Certified correlations of the spin-3/2 Heisenberg chain with biquadratic exchange

Each site n ∈ ℤ has a spin Sₙ of length 3/2 (ħ = 1), and

H = Σₙ [Sₙ·Sₙ₊₁ − 0.2 (Sₙ·Sₙ₊₁)²].

Bound the mean of O = (Sₙ·Sₙ₊₁)², averaged over n, in every ground state, and then other correlations.

Bounds are rounded outwards (lower ones down, upper ones up). Widths come from the printed bounds.

The spectrum of O runs from 0.5625 to 14.0625. A matrix-product state of bond dimension χ = 48 has energy at most U = −4.65 per site. A ground state of H is a trial state for H + tΣₙO, so if that operator's energy is at least L(t), then t⟨O⟩ ≥ L(t) − U.

For t = 0.25, that operator is the sum of the translates of

K = 0.5 S₁·S₂ + 0.5 S₂·S₃ + 0.025 (S₁·S₂)² + 0.025 (S₂·S₃)².

The lowest sectors of K begin at −627/320 ≈ −1.959 for total spin ½, −2.513 for 3/2 and −1.522 for 5/2. So ⟨O⟩ ≥ (−2.513 + 4.65)/0.25 ≥ 8.548.

For t = −2, take

K = 0.5 S₁·S₂ + 0.5 S₂·S₃ − 1.1 (S₁·S₂)² − 1.1 (S₂·S₃)².

The lowest sectors of K begin at −15.0375 for total spin ½, −25.5585 for 3/2 and −15.159 for 5/2. So ⟨O⟩ ≤ (−25.559 + 4.65)/(−2) ≤ 10.455.

Averaged over translations, any state's density matrix on S₁…S₅ has equal marginals on its first and last four spins. Minimizing the energy over all such matrices, at round values of t picked with hindsight from the optimization below, gives:

t | L(t) | ⟨O⟩
−2 | −24.466 | ≤ 9.908
−1 | −14.548 | ≤ 9.898
−0.5 | −9.627 | ≤ 9.954
0.2 | −2.8989 | ≥ 8.755
0.5 | −0.532 | ≥ 8.236
1 | 0.793 | ≥ 5.443

With t optimized for each side, and shown rounded, the interval closes as follows. Each row rests on separate certificates, which are not printed. At infinite t, H drops out, which leaves a bound on O alone, such as an end of its spectrum. Widths are fractions of the operator's spectral range.

cluster | L(0) | best t (lower, upper) | ⟨O⟩ | width | time
S₁S₂ | −6.563 | 0.35385, −∞ | 8.657 to 14.0625 | 40% | 0.03 s
S₁S₂S₃ | −4.983 | 0.3977, −∞ | 8.923 to 10.404 | 11% | 0.06 s
S₁…S₄ | −4.983 | 0.4099, −∞ | 8.934 to 10.404 | 11% | 0.1 s
S₁…S₅ | −4.785 | 0.382, −1.14 | 8.947 to 9.897 | 7.0% | 0.3 s

Without any U, S₁…S₅ allows 1.897 to 9.983; with U = −3.712 (χ = 1), 6.708 to 9.983; with U = −4.412 (χ = 2), 8.363 to 9.983; with U = −4.582 (χ = 4), 8.775 to 9.942.

The same method bounds other means. The last two columns, from the density matrix that gives L(0) and from the trial state, are uncertified.

operator | spectral range | proved on S₁…S₅ | width | at L(0) | trial state
Sₙ·Sₙ₊₁ | 6 | −2.899 to −2.670 | 3.8% | −2.879 | −2.809
(Sₙ·Sₙ₊₁)² | 13.5 | 8.947 to 9.897 | 7.0% | 9.531 | 9.205
Sₙ·Sₙ₊₂ | 6 | 1.576 to 2.231 | 11% | 2.028 | 1.893
Sₙ·Sₙ₊₃ | 6 | −2.573 to −1.375 | 20% | −2.049 | −1.668

These averages over n have consequences. The spins Sₙ and Sₙ₊₁ are entangled for at least some n, as −2.67 < −2.25, the limit for separable states.